Shifting the density of three strictly correlated atoms on 8 sites of a honeycomb lattice

A finite lattice model has three atoms, at most one per site. Along two unit vectors at 60°, the sites are A (3,0), B (2,1), C (2,2), D (1,3), E (3,3), F (1,4), G (2,4), H (0,5):

   A
  B
   C
  D   E
   F G
  H

The soft-core pair energy 200/(1 + r⁶/8) is rounded to w = 178, 46, 22, 5, 2, 1, 1, 0 at squared distances r² = 1, 3, 4, 7, 9, 12, 13, 19. For 0 ≤ x ≤ 0.6 the mean occupations are ρ = A 0.5, B 1 − x, C 0.6 − x, D 0.3, E 0.1 + x, F 0.2, G 0.1 + x, H 0.2. A plan is a mixture of configurations (lists of occupied sites) with these means, and V(x) is the least mean repulsion of any plan.

The pair energies are
    B   C   D  E   F   G   H
A 178  46   5  2   1   1   0
B     178  46  5   5   2   1
C         178 46  46  22   5
D             22 178  46  46
E                 46 178   5
F                    178 178
G                         46

Lower bounds. For a potential u on the sites, let c be the least of repulsion minus summed u over the 56 configurations. Averaging over a plan gives V(x) ≥ c + Σ u_i ρ_i(x), a line of slope u_E + u_G − u_B − u_C. Each u below is optimal at the stated x, and a configuration that attains c is in brackets.
1. At x = 0, u = (218, 354, 263, 90, 45, 45, 18, 0) has c = 402 − 835 = −433 (ABC) and Σuρ = 663.1 − 554x, so V ≥ 230.1 − 554x.
2. At x = 0.6, u = (0, 4, 28, 55, 184, 90, 222, 48) has c = 52 − 277 = −225 (ADG) and Σuρ = 105.5 + 374x, so V ≥ −119.5 + 374x.
3. Lines 1 and 2 cross at x ≈ 0.38, where u = (147, 189, 77, 60, 19, 45, 42, 0) has c = 184 − 381 = −197 (ABF) and Σuρ = 341.8 − 205x, so V ≥ 144.8 − 205x.
4. Lines 1 and 3 cross at x ≈ 0.24, where u = (152, 285, 173, 65, 0, 24, 21, 3) has c = 184 − 461 = −277 (ABF) and Σuρ = 491.8 − 437x, so V ≥ 214.8 − 437x.
5. Lines 2 and 3 cross at x ≈ 0.46, where u = (147, 154, 42, 25, 151, 45, 174, 0) has c = 181 − 475 = −294 (ABG) and Σuρ = 301.7 + 129x, so V ≥ 7.7 + 129x.
6. Lines 1 and 4 cross at x ≈ 0.13, where u = (199, 332, 241, 87, 43, 42, 18, 0) has c = 229 − 618 = −389 (ABD) and Σuρ = 616.7 − 512x, so V ≥ 227.7 − 512x.
7. Lines 3 and 4 cross at x ≈ 0.30, where u = (149, 193, 81, 62, 21, 45, 42, 0) has c = 184 − 387 = −203 (ABF) and Σuρ = 350 − 211x, so V ≥ 147 − 211x.
8. Lines 3 and 5 cross at x ≈ 0.41, where u = (147, 189, 77, 60, 151, 45, 174, 0) has c = 181 − 510 = −329 (ABG) and Σuρ = 368.2 + 59x, so V ≥ 39.2 + 59x.
9. Lines 2 and 5 cross at x ≈ 0.52, where u = (0, 7, 31, 14, 140, 49, 178, 4) has c = 69 − 209 = −140 (ACG) and Σuρ = 72.2 + 280x, so V ≥ −67.8 + 280x.
10. Lines 1 and 6 cross at x ≈ 0.06, where u = (201, 336, 245, 89, 45, 44, 18, 0) has c = 229 − 626 = −397 (ABD) and Σuρ = 625.3 − 518x, so V ≥ 228.3 − 518x.
11. Lines 4 and 6 cross at x ≈ 0.17, where u = (178, 311, 199, 66, 22, 21, 18, 0) has c = 229 − 555 = −326 (ABD) and Σuρ = 547.4 − 470x, so V ≥ 221.4 − 470x.

Upper bounds. At both ends, and wherever the highest line changes, a plan attains it:
x = 0: 0.3 ABD + 0.2 BCH + 0.1 ABC + 0.1 ABF + 0.1 BCE + 0.1 BCF + 0.1 BCG costs 0.3·229 + 0.2·184 + 0.1·402 + 0.1·184 + 0.1·229 + 0.1·229 + 0.1·202 = 230.1.
Lines 1 and 10, x = 1.8/36 = 0.05: 0.3 ABD + 0.2 BCH + 0.15 ABF + 0.15 BCE + 0.15 BCG + 0.05 ACF costs 0.3·229 + 0.2·184 + 0.15·184 + 0.15·229 + 0.15·202 + 0.05·93 = 202.4.
Lines 10 and 6, x = 0.6/6 = 0.1: 0.2 ABD + 0.2 BCG + 0.2 BCH + 0.1 ABE + 0.1 ABF + 0.1 ACF + 0.1 BDE costs 0.2·229 + 0.2·202 + 0.2·184 + 0.1·185 + 0.1·184 + 0.1·93 + 0.1·73 = 176.5.
Lines 6 and 11, x = 6.3/42 = 0.15: 0.2 ABF + 0.2 BCH + 0.2 BDE + 0.15 ACG + 0.1 ABD + 0.1 BCG + 0.05 ABE costs 0.2·184 + 0.2·184 + 0.2·73 + 0.15·69 + 0.1·229 + 0.1·202 + 0.05·185 = 150.9.
Lines 11 and 4, x = 6.6/33 = 0.2: 0.3 BDE + 0.2 ABF + 0.2 ACG + 0.2 BCH + 0.1 ABG costs 0.3·73 + 0.2·184 + 0.2·69 + 0.2·184 + 0.1·181 = 127.4.
Lines 4 and 7, x = 67.8/226 = 0.3: 0.3 ACG + 0.2 ABF + 0.2 BDE + 0.2 BEH + 0.1 BDG costs 0.3·69 + 0.2·184 + 0.2·73 + 0.2·11 + 0.1·94 = 83.7.
Lines 7 and 3, x = 2.2/6 = 11/30: 7/30 ACG + 0.2 BEH + 1/6 BDG + 2/15 ADE + 2/15 BEF + 1/15 ABF + 1/15 ABG costs (7/30)·69 + 0.2·11 + (1/6)·94 + (2/15)·29 + (2/15)·56 + (1/15)·184 + (1/15)·181 = 2089/30.
Lines 3 and 8, x = 105.6/264 = 0.4: 0.2 ACG + 0.2 BEF + 0.2 BEH + 0.1 ABG + 0.1 ADE + 0.1 ADG + 0.1 BDG costs 0.2·69 + 0.2·56 + 0.2·11 + 0.1·181 + 0.1·29 + 0.1·52 + 0.1·94 = 62.8.
Lines 8 and 5, x = 31.5/70 = 0.45: 0.25 ADG + 0.2 BEF + 0.2 BEH + 0.15 ACG + 0.1 BEG + 0.05 ABG + 0.05 ADE costs 0.25·52 + 0.2·56 + 0.2·11 + 0.15·69 + 0.1·185 + 0.05·181 + 0.05·29 = 65.75.
Lines 5 and 9, x = 75.5/151 = 0.5: 0.3 ADG + 0.2 BEG + 0.2 BEH + 0.1 ACG + 0.1 AEF + 0.1 BEF costs 0.3·52 + 0.2·185 + 0.2·11 + 0.1·69 + 0.1·49 + 0.1·56 = 72.2.
Lines 9 and 2, x = 51.7/94 = 0.55: 0.3 ADG + 0.3 BEG + 0.2 AEF + 0.15 BEH + 0.05 CGH costs 0.3·52 + 0.3·185 + 0.2·49 + 0.15·11 + 0.05·73 = 86.2.
x = 0.6: 0.3 ADG + 0.3 BEG + 0.2 AEF + 0.1 BEH + 0.1 EGH costs 0.3·52 + 0.3·185 + 0.2·49 + 0.1·11 + 0.1·229 = 104.9.
Mixing neighbouring plans attains it in between, so V is exact throughout. Its greatest sag below its end-to-end chord is 83.96, and relative to that the largest gap was 55% with 2 lines, 18% with 3 or 4, 3.7% with 5, 3.5% with 6 to 8 and 1.1% with 9 or 10.

At a kink two potentials are optimal, so their difference stops a combination of counts n from fluctuating:
x | slope | in every optimal plan
0.05 | −554 → −518 | 18n(BC) + 17n(A) + n(DF) = 36, and also n(ABC) = 2
0.1 | −518 → −512 | n(GH) − n(BC) = −1
0.15 | −512 → −470 | n(GH) − n(C) = 0
0.2 | −470 → −437 | 29n(FGH) + 25n(D) + 4n(E) = 29, and also n(ABCD) = 2
0.3 | −437 → −211 | 24n(EFG) − 89n(BC) = −65
11/30 | −211 → −205 | n(FGH) − n(BC) = 0
0.4 | −205 → 59 | n(EG) = 1
0.45 | 59 → 129 | n(BCD) = 1
0.5 | 129 → 280 | 15n(FGH) − 136n(AB) = −121
0.55 | 280 → 374 | 47n(BC) + 44n(A) + 3n(DF) = 47, and also n(ABC) = 1
For any bias b between −205 and 59, V(x) − bx is least at x = 0.4.